Bound states of a network with eight attractive vertices and one lead

The wires are AB, AC, BD, BE, CD, EF, EH, FG, FH, FI, GJ of length 1. A half-infinite lead starts at J. A continuous ψ has the energy ∫ψ′² + Σαψ(vertex)², with α = −2 at A, C, D and F; α = −1 at B, G, H and J; α = 0 at E and I. Count the levels λ = −κ² below the continuum, and bound them.

Bounds on λ and κ are rounded outwards (lower ones down, upper ones up), and for the supersolution κ coth κℓ is rounded down and κ/sinh κℓ up. Percentages and factors come from the printed bounds, and are rounded up.

For given vertex values, named after the vertices, the least energy is approached with ψ linear on the wires and nearly constant on the leads:

2B² + 3E² + 2F² + G² + H² + I² − 2AB − 2AC − 2BD − 2BE − 2CD − 2EF − 2EH − 2FG − 2FH − 2FI − 2GJ
= (I − F)² + (G − F − J)² − (J + F)² + (F − E − H)² + 2(E − B/2 − H)² − 2(H + B/2)² + 2(B − A/2 − D/2)² − (1/2)(A + 2C + D)² + 2C².

With three negative squares, there are exactly three negative levels. Only nine squares appear, so there is also a bounded solution at exactly zero energy.

Cutting every wire at its midpoint lowers all levels, and forcing ψ = 0 at a vertex's neighbours raises the lowest. Either way, each attractive vertex is left at the centre of a star, whose κ solves one equation.

vertex | cut star | pinned star
A, C, D | κ[2 tanh(κ/2)] = 2, κ ≤ 1.544 | unbound: Σ1/ℓ = 2 ≥ 2
B | κ[3 tanh(κ/2)] = 1, κ ≤ 0.84 | unbound: Σ1/ℓ = 3 ≥ 1
F | κ[4 tanh(κ/2)] = 2, κ ≤ 1.044 | unbound: Σ1/ℓ = 4 ≥ 2
G, H | κ[2 tanh(κ/2)] = 1, κ ≤ 1.044 | unbound: Σ1/ℓ = 2 ≥ 1
J | κ[1 + tanh(κ/2)] = 1, κ ≤ 0.739 | unbound: Σ1/ℓ = 1 ≥ 1

So λ₁ ≥ −2.39. No pinned star binds, though the network does.

For given vertex values, the least energy plus κ²∫ψ² is a quadratic form. Its matrix Q has the diagonal α + κ×(leads) + Σκ coth κℓ and the off-diagonals −κ/sinh κℓ. At κ = 1.42, (κ coth κℓ, κ/sinh κℓ) is (1.596, 0.730) for ℓ = 1. Rounded down and applied to (84, 34, 103, 84, 6, 2, 1, 3, 1, 1), Q gives

A: 1.192×84 − 0.730×(34 + 103) = 0.118
B: 3.788×34 − 0.730×(84 + 84 + 6) = 1.772
C: 1.192×103 − 0.730×(84 + 84) = 0.136
D: 1.192×84 − 0.730×(34 + 103) = 0.118
E: 4.788×6 − 0.730×(34 + 2 + 3) = 0.258
F: 4.384×2 − 0.730×(6 + 1 + 3 + 1) = 0.738
G: 2.192×1 − 0.730×(2 + 1) = 0.002
H: 2.192×3 − 0.730×(6 + 2) = 0.736
I: 1.596×1 − 0.730×2 = 0.136
J: 2.016×1 − 0.730×1 = 1.286

Such a positive vector with no negative row (a supersolution) makes Q positive semidefinite, so λ₁ ≥ −2.0164. In general Q has one negative pivot for each level below −κ². Take the pivots from A to J.

At κ = 1.418 they are 1.19, 3.34, 0.682, 0.025, 1.55, 4.04, 2.06, 1.54, 1.43, 1.75, and at 1.417 the negative one is H's −4.5, so −2.0108 ≤ λ₁ ≤ −2.0078.
At κ = 0.856 they are 0.466, 1.01, −4.05, 1.08, 3.46, 2.70, 1.17, 0.664, 0.555, 0.00016, and at 0.855 the negative ones are C's −4.1 and J's −0.0094, so −0.7328 ≤ λ₂ ≤ −0.7310.
At κ = 0.43 they are 0.122, −5.54, 3.16, 0.245, 2.77, 1.90, 0.628, −0.824, 1.90, 0.0024, and at 0.429 the negative ones are B's −5.6, H's −0.83 and J's −5.7×10⁻⁵, so −0.18490 ≤ λ₃ ≤ −0.18404.

Against those upper bounds, κ² of the deepest cut stars overstates the binding energies by at most 19%, a factor of 3.3 and a factor of 13, and the supersolution, with κ set just above the numerical ground state's, overstates the first by at most 0.43%.